Ground state of 5 logarithmic charges on the interval (−1, 3) beside 3 fixed charges

5 classical unit charges move on the interval (−1, 3), with the pair energy −ln|x − x′|. Each also has the energy U(x) = −(1/2) ln|x + 1| − (1/2) ln|x| − 3 ln|x − 3|, from a charge 1/2 fixed at −1, a charge 1/2 fixed at 0 and a charge 3 fixed at 3. Find the lowest energy E₀, and how many charges lie on each side of 0.

Bounds, including the cost of any other n, are rounded outwards (lower ones down, upper ones up). Gaps come from the printed bounds.

With the order fixed, and the number n of charges left of 0, every term is convex, so the energy lies above its tangent plane and a stationary point is that sector's minimum. Following Stieltjes, let y = Π(x − x_i). The force on x_i from the other mobile charges is y″/(2y′), and must equal U′ = −(1/2)/(x + 1) − (1/2)/x − 3/(x − 3). So (x³ − 2x² − 3x)y″ + (8x² + x − 3)y′ vanishes at all 5 zeros of y, and is a multiple of y. The leading power fixes the factor as 60x + λ, with λ still free.

Moving 60xy to the left leaves a tridiagonal eigenvalue problem for λ:
1 ↦ −60x
x ↦ −52x² + x − 3
x² ↦ −42x³ − 2x² − 12x
x³ ↦ −30x⁴ − 9x³ − 27x²
x⁴ ↦ −16x⁵ − 20x⁴ − 48x³
x⁵ ↦ −35x⁵ − 75x⁴
The leading minors of λ minus this matrix, by the three-term recursion, are
λ
λ² − λ − 180
λ³ + λ² − 806λ − 360
λ⁴ + 10λ³ − 1931λ² − 6480λ + 200880
λ⁵ + 30λ⁴ − 3171λ³ − 46540λ² + 1231920λ + 4536000
λ⁶ + 65λ⁵ − 3321λ⁴ − 169525λ³ + 1920220λ² + 55429200λ − 82296000

The last has 6 real roots. Each gives a y with a different n, as isolating its zeros in interval arithmetic shows, so every sector is covered. Σx and E use the unrounded zeros.
λ | Σx | zeros | n | E, at least
−76.916 | −2.62 | −0.96, −0.796, −0.542, −0.265, −0.056 | 5 | −4.2823
−42.894 | −0.493 | −0.947, −0.733, −0.41, −0.1, 1.696 | 4 | −10.5777
−16.755 | 1.14 | −0.93, −0.647, −0.224, 1.026, 1.915 | 3 | −13.5979
1.424 | 2.276 | −0.909, −0.534, 0.467, 1.233, 2.02 | 2 | −14.209236
21.5 | 3.531 | −0.866, 0.175, 0.713, 1.399, 2.11 | 1 | −12.7584
48.641 | 5.228 | 0.085, 0.422, 0.946, 1.569, 2.206 | 0 | −8.4122
Each sector attains its E, so −14.209236 ≤ E₀ ≤ −14.209235, with n = 2. Any other n costs at least 0.61 more. For n = 2, y ≈ x⁵ − 2.276x⁴ − 0.8743x³ + 2.819x² + 0.2684x − 0.5656.

Cluster bounds, for comparison. Averaging over all subsets of m charges, E is 20/(m(m − 1)) times the mean energy of a subset in the weaker field tU, with t = (m − 1)/4. The same equation gives a subset's minimum. The last column is the gap per pair, relative to the unit coupling.
m | t | best positions | minimum | factor | lower bound | gap
2 | 1/4 | −0.835, 1.602 | −2.08085 | 10 | −20.809 | 66%
3 | 1/2 | −0.858, 0.532, 1.874 | −5.03038 | 10/3 | −16.768 | 26%
4 | 3/4 | −0.906, −0.428, 0.851, 1.906 | −9.12847 | 5/3 | −15.215 | 10%